A four-state model of the quadrupole moment Θ_zz of the nitronium ion, bounded by hand

The nitronium ion, NO₂⁺, is linear, in the order O–N–O along z. It has O–N = 1.12 Å. Take the Coulomb Hamiltonian Ĥ of 10 electrons (12 more are frozen) in 9 orbitals: 1πu⁴ 3σu² 1πg⁴ of Hartree–Fock (RHF) in cc-pVDZ, and the span of their 4 most occupied MP2 natural virtuals. A is the quadrupole moment Θ_zz, ½Σq(3z² − r²) over all charges q, about the centre of nuclear charge (in ea₀²).

Keep only the RHF determinant Φ and the normalized parts 1πg² → 2πu² of ĤΦ, 1πu → 2πu of AΦ and 1πu² → 2πu² of ĤΦ. In that order, rounding defines a finite model. With rows separated by semicolons, the energy above Φ's, in 0.01 Eh, is
H = [0, 36, 0, 28; 36, 147, 34, 15; 0, 34, 96, −5; 28, 15, −5, 168],
and A = 0.738 + 0.1B, with
B = [0, 0, 47, 0; 0, 28, 0, 0; 47, 0, −9, 56; 0, 0, 56, −18].
Enclose ⟨B⟩ in the lowest eigenvector ψ of H, whose eigenvalue is E₀. Bounds are rounded outwards.

The bounds on s² and 2sΔ, and the second proof's energy U, are rounded up before they are used. Widths and the percentage come from the printed numbers.

Without its first row and column, H has Gershgorin discs that start at 147 − 34 − 15 = 98, 96 − 34 − 5 = 57 and 168 − 15 − 5 = 148. By interlacing, its second eigenvalue is at least β = 57. The discs of B give −112 ≤ B ≤ 94. A trial vector with mean energy U and variance σ² is within an angle of ψ whose sine s obeys s² ≤ σ²/(σ² + (β − U)²). If B has mean b and variance Δ² in it, splitting ψ along and across it gives b − 2sΔ − s²(b + 112) ≤ ⟨B⟩ ≤ b + 2sΔ + s²(94 − b).

Φ itself has U = b = 0, σ² = 36² + 28² = 2080 and Δ² = 47² = 2209. So s² ≤ 2080/(2080 + 57²) ≈ 0.391, 2sΔ ≤ 58.8, and ⟨B⟩ lies in [−103, 96].

First-order perturbation theory gives (1, −36/147, 0/96, −28/168), and 20 times that rounds to v = (20, −5, 0, −3). Then v·v = 434, Hv = (−264, −60, −155, −19) and Bv = (0, −140, 772, 54), so U = −4923/434 ≈ −11.3433, σ² = 97682/434 − U² ≈ 96.403, b = 538/434 ≈ 1.240 and Δ² = 618500/434 − b² ≈ 1424. So s² ≤ 96.403/(96.403 + 68.343²) ≈ 0.0203, 2sΔ ≤ 10.8, and ⟨B⟩ lies in [−12, 14].

Correcting each entry but the first by its residual over H_ii − U gives (20, −5 + 116.7/158.3, 155/107.3, −3 + 53/179.3), and 5 times that rounds to v = (100, −21, 7, −14). Then v·v = 10686, Hv = (−1148, 541, 28, 98) and Bv = (329, −588, 3853, 644), so U = −127337/10686 ≈ −11.91625, σ² = 1620973/10686 − U² ≈ 9.6944, b = 63203/10686 ≈ 5.915 and Δ² = 15714330/10686 − b² ≈ 1436. So s² ≤ 9.6944/(9.6944 + 68.916²) ≈ 0.00204, 2sΔ ≤ 3.43, and ⟨B⟩ lies in [2.2, 9.6].

A second proof needs no gap. If H + λB − L is positive, its mean in ψ gives λ⟨B⟩ ≥ L − E₀ ≥ L − U, with U = −11.916 from the last v. Each L is just under the lowest eigenvalue of H + λB, found numerically, at the best of 12 round λ of each sign. For λ = 0.05 and L = −11.72 that matrix is [11.72, 36, 2.35, 28; 36, 160.12, 34, 15; 2.35, 34, 107.27, −2.2; 28, 15, −2.2, 178.82]. Eliminating from the last row up, exactly but shown rounded, leaves [7.3357, 33.6513, 2.6945; 33.6513, 158.8618, 34.1845; 2.6945, 34.1845, 107.2429], then [7.268, 32.7924; 32.7924, 147.9652], and finally 7.268 − 32.7924²/147.9652 ≈ 0.0005. All pivots are positive, so ⟨B⟩ ≥ (−11.72 + 11.916)/0.05 = 3.92.

For λ = −0.05 and L = −12.302 that matrix is [12.302, 36, −2.35, 28; 36, 157.902, 34, 15; −2.35, 34, 108.752, −7.8; 28, 15, −7.8, 181.202]. Eliminating from the last row up, exactly but shown rounded, leaves [7.9753, 33.6821, −1.1447; 33.6821, 156.6603, 34.6457; −1.1447, 34.6457, 108.4162], then [7.9633, 34.048; 34.048, 145.5889], and finally 7.9633 − 34.048²/145.5889 ≈ 0.0007. All pivots are positive, so ⟨B⟩ ≤ (−12.302 + 11.916)/(−0.05) = 7.72.

The second proof's interval is 1.9 times narrower than the first proof's best. Together they put ⟨B⟩ in [3.92, 7.72], and this model's ⟨A⟩ in [1.13, 1.51] ea₀². Diagonalization (uncertified) gives E₀ = −11.972, a second eigenvalue of 79.3 against β = 57, and ⟨B⟩ = 5.820, of whose size the width is 65%. With all ¹Ag states of these orbitals, ⟨A⟩ would be 1.24; the bounds cover neither the truncation nor the rounding.